Four neutrons in the 0f7/2 shell with J = 0 and J = 6 pairing: bounds on the ground state

Four neutrons occupy one j = 7/2 orbit, a finite basis of 8 states, as in the simplest model of ⁴⁴Ca on a ⁴⁰Ca core. In MeV,
H = −n₀ − 0.25 n₆,
where n_J counts the pairs of angular momentum J = 0, 2, …, 6. Bound E, the lowest of the eight levels with any total spin I.

After allowing for any numerical error, bounds are rounded outwards (lower ones down, upper ones up). The percentage comes from the printed numbers.

⟨H⟩ depends only on the mean n_J ≥ 0, so minimizing it under any conditions that every state obeys bounds E from below. There are 4·3/2 = 6 pairs, so E ≥ 6·(−1) = −6. That minimum has n₀ = 6.

The square of the rank-k multipole operator (k = 1, …, 7) can't be negative. Recoupled into pairs, it is G_k = 4 + 2 Σ R_k(J) n_J ≥ 0, with R_k(J) = −8{7/2 7/2 J; 7/2 7/2 k} (a 6j symbol). With v particles unpaired (the seniority), the quasi-spin Casimir gives n₀ = (4 − v)(6 − v)/16. The levels divide into 1 with v = 0, 3 with v = 2 and 4 with v = 4, so n₀ ≤ 3/2.

Of these 8 inequalities the minimum violates five. Each step imposes the violated one that raises the bound most. Only the closest runners-up are named.
1. Imposing n₀ ≤ 3/2 gives E ≥ −2.625, at n₀ = 3/2 and n₆ = 9/2. In its place, G₇ (which was −8.0) would give −2.993, G₃ (which was −8.0) would give −3.217 and G₅ (which was −8.0) would give −3.375.
2. G₃ = 4 − (462 n₀ + 22 n₂ − 202 n₄ + 238 n₆)/231 is −40/11 there. Imposing G₃ ≥ 0 gives E ≥ −2.148, at n₀ = 3/2, n₄ = 21/11 and n₆ = 57/22. In its place, G₅ (which was −0.11) would give −2.604.
3. G₅ = 4 − (6006 n₀ − 3146 n₂ + 2678 n₄ + 742 n₆)/3003 is −1.34 there. Imposing G₅ ≥ 0 gives E ≥ −2.0417, at n₀ = 3/2, n₂ = 5/6, n₄ = 3/2 and n₆ = 13/6.
Now all 8 hold. The linear program's multipliers give a certificate, in which no term after the first is negative in this sector. Using Σ n_J = 6,
H = −49/24 + (11/24) (3/2 − n₀) + (91/576) G₃ + (91/1152) G₅ ≥ −49/24.
Leaving out one group at a time, the linear program falls to −2.625 without the odd-rank G_k, and can spare seniority or the even-rank G_k.

Trial states in this sector bound E from above. The best vector in 8 determinants (5 ms), with n_J ≈ 1.50, 0.83, 1.50, 2.17, gives E ≤ −2.0416. (The state of seniority 0 does as well, to three decimals.) Before rounding, the best vector is within 10⁻⁶ MeV of the linear program (<1 ms), so −2.0417 ≤ E ≤ −2.0416 MeV. The sum rule alone fell short by 350% of the 1.1309 MeV of binding below −0.9107, the mean energy of all states.

For neighbouring particle numbers, the lower bound and the upper one are:
neutrons | levels | linear program | E ≤
2 | 4 | −1.00 | −0.99
3 | 6 | −1.21 | −1.02
4 | 8 | −2.05 | −2.04
5 | 6 | −2.27 | −2.08
6 | 4 | −3.13 | −3.12
The second difference E(3) + E(5) − 2E(4) is therefore between 0.60 and 1.00 MeV. So E(4) lies below the mean of its neighbours.